Temple and Schur bounds for Ni₄ as a square with coupled diagonals

All 4 sites are Ni²⁺ (s = 1). H = Σ J Sᵢ·Sⱼ over 6 bonds (model values, cm⁻¹):
J = 25 on 1–2
J = 20 on 1–4, 2–3, 3–4
J = 9 on 2–4
J = 7 on 1–3
Bound E(S), the lowest energy of total spin S, and find the ground state's spin.

Bounds are rounded outwards (lower ones down, upper ones up), and the squared elements w and the terms of Schur's sum are rounded up. Errors and differences come from the printed numbers.

With S(…) summing spins, H is H₀ = 7 S₁·S₃ + 9 S₂·S₄ + 20 S(1,3)·S(2,4) plus V = 5 S₁·S₂. If S(1,3) and S(2,4) have spins a and b, H₀ has Kambe's levels ε = −6.5 a(a+1) − 5.5 b(b+1) + 10 S(S+1) − 32. Also 5 S₁·S₂ ≥ −5×1×(1 + 1) = −10.

By Weyl, a sector's nth level is at least its nth ε − 10; ρ is this bound for n = 2. Its first Kambe state has ⟨H⟩ = η ≥ E, where each bond of V adds J × projection factors × the dot product of the groups it joins. V's squared elements w to other states follow from 6j symbols, and only nonzero ones are listed. Temple gives E ≥ η − Σw/(ρ − η) if η < ρ. The Schur complement gives E ≥ L if L < ρ and Σ w/(ε − 10 − L) ≤ η − L.

S = 0, 3 multiplets: (a, b) = (2, 2) at ε = −104, (1, 1) at −56, (0, 0) at −32.
  η = −104 + 5×(1/2)×(1/2)×(−6) = −111.5, and ρ = −66.
  To (1, 1) at −56: w = 5²×5/12 < 10.42
  Temple: E ≥ −111.5 − 10.42/45.5 ≥ −111.730.
  Schur: L = −111.728 works, as 10.42/45.728 ≤ 0.2279 ≤ 0.228.

S = 1, 6 multiplets: (a, b) = (2, 2) at ε = −84, (2, 1) at −62, (1, 2) at −58, (1, 1) at −36, …
  η = −84 + 5×(1/2)×(1/2)×(−5) = −90.25, and ρ = −72.
  To (2, 1) at −62: w = 5²×3/16 = 4.6875
  To (1, 2) at −58: w = 5²×3/16 = 4.6875
  To (1, 1) at −36: w = 5²×5/16 = 7.8125
  Temple: E ≥ −90.25 − 17.1875/18.25 ≥ −91.192.
  Schur: L = −90.878 works, as 4.6875/18.878 + 4.6875/22.878 + 7.8125/44.878 ≤ 0.2484 + 0.2049 + 0.1741 = 0.6274 ≤ 0.628.

Diagonalization certifies −111.69737 ≤ E(0) ≤ −111.69736. Errors from that upper end, relative to η − E ≈ −111.5 + 111.69736 = 0.19736, with Schur and Ritz keeping the lowest Kambe states exactly:
  Weyl: ≥ −114 (1167%)
  Temple: ≥ −111.730 (17%)
  1 state: ≥ −111.728 (16%), ≤ −111.5 (100%)
  2 states: ≥ −111.69759 (0.12%), ≤ −111.6958 (0.79%)
Second-order perturbation theory, −111.5 − 10.42/48 ≈ −111.717, is too low by 10% of η − E.

For other spins Weyl gives E(2) ≥ −54 from (2, 2), E(3) ≥ 6 from (2, 2), E(4) ≥ 86 from (2, 2). So S = 0 is lowest, by between −90.878 + 111.69736 = 20.81936 and −90.25 + 111.69737 = 21.44737 cm⁻¹.